Lower bounds from smaller clusters, for charges (+3, −1, −2, −1) of masses (∞, 10, 10, 1) in a plane

Four point charges move in a continuous plane, with H = Σ pᵢ²/2mᵢ + Σᵢ<ⱼ qᵢqⱼ/rᵢⱼ and ħ = 1. Particles 1 to 4 have charges +3, −1, −2, −1 and masses ∞, 10, 10, 1. E is the bottom of the spectrum. Labels such as 12 name groups of particles. Bound E by splitting H.

Bounds are rounded outwards (lower ones down, upper ones up). Gaps, and percentages of them, come from the printed numbers.

If H is split into pieces, E is at least the sum of their ground energies. An attraction −g/r with kinetic energy νk²/2, where the momentum k is conjugate to the separation, has the ground energy −2g²/ν. An isolated pair has ν = 1/mᵢ + 1/mⱼ:
attracting pairs | g | ν | energy alone
12 | 3 | 0.1 | −180
13 | 6 | 0.1 | −720
14 | 3 | 1 | −18

Drop the repulsions (23, 24, 34) and divide each particle's kinetic energy equally among its attractions. Rounded down, the pairs get ν₁₂ = ν₁₃ = 0.1; ν₁₄ = 1, so E ≥ −2[9/0.1 + 36/0.1 + 9/1] = −918.0. Letting each k mix in the other particles' momenta was found to gain under 2%.

A triple can also keep part of a repulsion. Each takes a positive part of the kinetic form, which fixes its three ν (rounded here, with their shares of the isolated values; the rest of each is spent in triples that lack that pair). Its energy is at least inf (hφ)/φ for its Hamiltonian h and any φ > 0 (Barta). Here log φ is a polynomial of 255 terms in compactified distances, and Bernstein expansions verify the infimum. With optimized shares:
123: potential −2.94/r₁₂ − 5.82/r₁₃ + 2/r₂₃, with ν₁₂ = 0.09708 (97%), ν₁₃ = 0.09700 (97%), ν₂₃ = 0.19356 (97%). Its pair 13 alone would have −698.4, and the triple is above −731.34.
124: potential −0.06/r₁₂ − 0.84/r₁₄ + 1/r₂₄, with ν₁₂ = 0.002899 (2.9%), ν₁₄ = 0.568184 (57%), ν₂₄ = 0.569807 (52%). Its pair 12 alone would have −2.48, and the triple is above −3.04.
134: potential −0.18/r₁₃ − 2.16/r₁₄ + 2/r₃₄, with ν₁₃ = 0.003002 (3.0%), ν₁₄ = 0.431291 (43%), ν₃₄ = 0.420001 (38%). Its pair 14 alone would have −21.64, and the triple is above −25.39.
So E ≥ −731.34 − 3.04 − 25.39 ≥ −759.8.

From above, 200 correlated Gaussians give E ≤ −752.1, in ball arithmetic. Relative to that energy:
pieces | E ≥ | gap | seconds
pairs, equal shares | −918.0 | 22% | –
triples | −759.8 | 1.0% | 68
Thus −759.8 ≤ E ≤ −752.1, from the row for triples. Triples close 95% of the gap that pairs leave.

The rest is uncertified. The triples' own trial energies add up to −751.9, so all of their gap could come from bounding them, and not from the splitting. With the repulsions dropped, the best triples would give about −917. In the Gaussian state the repulsion is 103 (23), 0.149 (24) and 0.298 (34), or 62% of the pairs' gap of 165.9. Each triple's mean in that state exceeds its bound. The last column is the loss, relative to |E|, of the best splitting without that triple and its copies.
triple | mean | excess, over all copies | loss without it
123 | −728.40 | 2.94 | 20%
124 | −2.23 | 0.81 | under 0.5%
134 | −21.56 | 3.83 | 1.2%

The relaxations' optimal ⟨1/r⟩, beside the Gaussian state's:
pairs | coupling | triples' optimum | Gaussians
12 | −3 | 63 | 63.5
13 | −6 | 240 | 236
14 | −3 | not resolved | 0.149
23 | +2 | 51 | 51.4
24 | +1 | not resolved | 0.149
34 | +2 | not resolved | 0.149